A stack of four layers of electrons and holes

Fermions with the Coulomb interaction fill parallel planes, each with density 1/(πr_s²) and a neutralizing background in that plane, with no tunnelling. In Hartree units, we bound the ground-state energy per particle, ε, for d = 1.5, 3 and 10.

Layer | Height z | Charge | r_s | Flavours | Principal masses
1 | 0 | −1 | 8 | 6 | 1, 2
2 | d | 1 | 6 | 4 | 2
3 | 2d | 1 | 3 | 4 | 5, 10
4 | 3d | −1 | 4 | 2 | 0.5, 2.5

Bounds on ε are rounded outwards (lower ones down, upper ones up). Gaps and the trial's gain come from the printed numbers.

A layer with ν flavours has kinetic energy at least t = 1/(ν m r_s²), and its Fermi sea has the exchange energy −8/(3π√ν r_s), with m the masses' geometric mean and exchange reduced by the ellipse. From above, each layer is independently a sea, a polarized sea or a crystal (a polarized determinant of Gaussians on a triangular lattice). Let x be its share of the particles.

Layer | Share x | t | Exchange | Best state | Kinetic | Potential
1 | 9/125 | 0.00184 | −0.0430 | crystal | 0.0203 | −0.1218
2 | 16/125 | 0.00347 | −0.0707 | crystal | 0.0240 | −0.1624
3 | 64/125 | 0.00393 | −0.140 | crystal | 0.0394 | −0.3377
4 | 36/125 | 0.02795 | −0.144 | polarized | 0.0559 | −0.2039
So Σxt = 0.01064 and ε ≤ −0.220.

From below (Onsager, Lieb–Narnhofer), smear each charge of layer i, and its background, over a ball of radius Rᵢ, and let zᵢⱼ be the layers' distances. By Newton's theorem that can only lower repulsion, and leaves attraction alone if Rᵢ + Rⱼ ≤ zᵢⱼ. The smeared energy is positive, once the self-energies 3x/(5R) are added. A sheet's potential is −2πn|z|, so unsmearing the backgrounds costs xᵢ⟨|zᵢⱼ + h − h′| − zᵢⱼ⟩/r_s,j² for each ordered pair of layers, h and h′ being heights in their balls. Within a layer that's 18xR/(35r_s²). For hollow shells 3/5 and 18/35 become 1/2 and 2/3.

d = 1.5 | 1 | 2 | 3 | 4
R | 0.65 | 0.85 | 0.85 | 0.65
R/r_s | 0.081 | 0.14 | 0.28 | 0.16
self-energy | 0.06646 | 0.09035 | 0.36141 | 0.26585
own background | 0.00038 | 0.00155 | 0.02487 | 0.00602
Opposite charges about touch for 1–2 (0.65 + 0.85 ≤ 1.5) and 3–4 (0.85 + 0.65 ≤ 1.5). The overlap 2–3 costs less than 0.00001. So ε ≥ 0.01064 − 0.78407 − 0.03282 − 0.00001, which certifies −0.807.

d = 3 | 1 | 2 | 3 | 4
R | 1.3 | 1.7 | 1.64 | 1.36
R/r_s | 0.16 | 0.28 | 0.55 | 0.34
self-energy | 0.03323 | 0.04518 | 0.18732 | 0.12706
own background | 0.00075 | 0.00311 | 0.04798 | 0.01259
Opposite charges about touch for 1–2 (1.3 + 1.7 ≤ 3) and 3–4 (1.64 + 1.36 ≤ 3). The overlap 2–3 costs less than 0.00001. So ε ≥ 0.01064 − 0.39279 − 0.06443 − 0.00001, which certifies −0.447.

d = 10 | 1 | 2 | 3 | 4
R | 5 | 5 | 3.2 | 4.3
R/r_s | 0.63 | 0.83 | 1.1 | 1.1
self-energy | 0.00864 | 0.01536 | 0.09600 | 0.04019
own background | 0.00289 | 0.00914 | 0.09362 | 0.03981
Opposite charges about touch for 1–2 (5 + 5 ≤ 10). No two layers' balls overlap. So ε ≥ 0.01064 − 0.16019 − 0.14546, which certifies −0.296.

ε ≥ | d = 1.5 | d = 3 | d = 10
equal shells | −0.696 (R = 0.75) | −0.403 (R = 1.5) | −0.316 (R = 3.1)
unequal shells | −0.686 | −0.401 | −0.306
unequal balls | −0.807 | −0.447 | −0.296
best gap/0.231, the trial's gain over Σxt | 202% | 78% | 33%